Bose–Hubbard model on the lattice of corner-sharing octahedra at filling 3

Each site of the infinite lattice of corner-sharing octahedra (the anion sites of a cubic perovskite) holds any number of bosons, n = b†b. A site has 8 neighbours.
H = −Σ_⟨ij⟩ K_ij + Σ u_i, with K_ij = b_i†b_j + h.c. and u = 50n(n − 1).
Bound e, the lowest energy per site at mean density ⟨n⟩ = 3.

Bounds and percentage ranges are rounded outwards (lower ends down, upper ends up). Gaps and other percentages come from the printed numbers.

Anderson's bound writes H as a sum of overlapping cluster Hamiltonians h, each at least its lowest level. A chemical potential handles the density: replacing u by v = u − 220n shifts e by −660. Each h conserves N = Σ n, so small N can be diagonalized (levels at or near the minimum are rounded down, to certified floors). For the tail of large N, h is bounded by a sum of one-site floors, since ±K_ij ≤ n_i + n_j.
A bond has h = −K₁₂ + (1/8)(v₁ + v₂). On |3, 3⟩, |4, 2⟩, |5, 1⟩, |6, 0⟩ (symmetrized) it is [−90, −2√6, 0, 0; −2√6, −155/2, −√10, 0; 0, −√10, −40, −√6; 0, 0, −√6, 45/2]. For N = 0…6 the lowest levels are 0, −28.5, −55.312, −72.111, −85.901, −90.783, −91.7121. For whole n the floor is 6.25n² − 34.75n ≥ 9n − 75 on each end, so h ≥ 9N − 150, which is at least −87 from N = 7 on. So e ≥ 660 + 4 × (−91.7121) ≥ 293.151.

For the star of bonds around a site, let h be 0.69u − 170n at the centre, plus the mean of 0.31u − 81n − 4K over its 8 neighbours. For N = 0…30 the lowest levels are 0, −170.013, −271.044, −303.272, −313.817, −324.262, −334.608, −344.855, −354.998, −365.03, −374.941, −384.712, −391.723, −398.525, −405.135, −411.563, −417.806, −423.854, −429.68, −435.23, −438.69, −441.819, −444.674, −447.276, −449.629, −451.719, −453.507, −454.8974, −454.77, −454.2, −453.283, and none is below −452.057 from there to N = 37. For whole n the floor is 34.5n² − 208.5n ≥ 4.8n − 329.4 on the centre and 1.9375n² − 12.5625n ≥ 4.8n − 38.45 on each of 8 tips, so h ≥ 4.8N − 637, which is at least −454.6 from N = 38 on. The stars add up to H with u replaced by u − 251n, so e ≥ 753 − 454.8974 ≥ 298.102.

Trial states bound e from above. The best Gutzwiller product of one-site states that was found has probabilities P(0), P(1), … ≈ <0.001, <0.001, 0.030, 0.941, 0.029, <0.001, … with |⟨b⟩| = 0.62. From its unrounded amplitudes, on-site energy 302.952 and hopping −3.12 give e ≤ 299.832. Products of clusters of 2 sites, holding 1/8 of the bonds, give 299.744. Those of 3 sites, holding 1/4 of the bonds, give 299.642. Those of 4 sites, holding 5/16 of the bonds, give 299.588. A pair gas starts from n = 3 everywhere, with energy 300. Exciting a bond to (|4, 2⟩ + |2, 4⟩)/√2 costs Δ = 100, with matrix element τ = 2√6. Let ψ be the square root of a distribution that excites disjoint bonds with weight y² each, y = 0.047. As ψ ≥ 0 and no off-diagonal element of H is positive, other hops can be dropped, and a bond that is excited with probability w adds at most w(Δ − 2τ/y). The monomer–dimer recursion gives w ≥ 0.002138. With 4 bonds per site that adds at most −0.927, so e ≤ 299.073.

In the table, a cluster's bonds first have equal weights within a class, each with its share of its ends. Then each u, n and bond gets its own weight. The chemical potential is optimized for every entry. Sectors up to the listed N are certified one by one, on symmetric states, which hold the lowest level by Perron–Frobenius. Gaps from the reweighted bounds to 299.073 are relative to T = 1.78, the size of the retained hopping energy in the pair gas.
clusters | sites | N ≤ | states in the largest sector | e ≥ (equal) | e ≥ (reweighted) | gap | seconds
bonds | 2 | 24 | 13 | 293.151 | 293.151 | 333% | 0.06
triangles | 3 | 12 | 19 | 295.372 | 295.372 | 208% | 0.04
two triangles on one bond | 4 | 16 | 285 | 296.229 | 296.390 | 151% | 0.4
stars | 9 | 42 | 96524 | 297.858 | 298.105 | 54% | 380

Once averaged over the lattice's symmetries, a state has the same ⟨n⟩, ⟨u⟩ and ⟨K⟩ throughout each class, and reweighting exploits that. The optimum of the equally weighted stars has these uncertified averages:
part | averages | its best share of the class's u or K
α: 1 site of degree 8 | ⟨n⟩ = 3.00, ⟨u⟩ = 304.40 | 0.69
β: 8 sites of degree 1 | ⟨n⟩ = 3.00, ⟨u⟩ = 301.98 | 0.31
8 bonds α–β | ⟨K⟩ = 1.33 | 1.00
After reweighting, ⟨u⟩ = 303.49 on sites and ⟨K⟩ = 1.35 on bonds. Leaving the weights of n or of u unoptimized gives 297.906 or 297.858. With all weights free, also making equivalent sites agree on every P(n) up to n = 6 adds nothing visible. At the reweighted optimum (298.105) the 9-site cluster has N = 27. Thus 298.105 ≤ e ≤ 299.073, and the Gutzwiller bound is too high by 42% to 98% of T.

With the hopping scaled by s, using reweighted two triangles on one bond:
s | e ≥ | Gutzwiller e ≤ | its largest |⟨b⟩|
1/4 | 299.824 | 300.000 | 0
1/2 | 299.227 | 300.000 | 0
3/4 | 298.107 | 300.000 | 0
5/4 | 294.070 | 298.390 | 1.00
3/2 | 291.209 | 296.030 | 1.16
2 | 284.257 | 289.804 | 1.31
As e is concave in s, the true hopping energy at s = 1 is at least (284.257 − 299.073)/1 = −14.816 and at most (299.073 − 299.824)/0.75 < −1.001.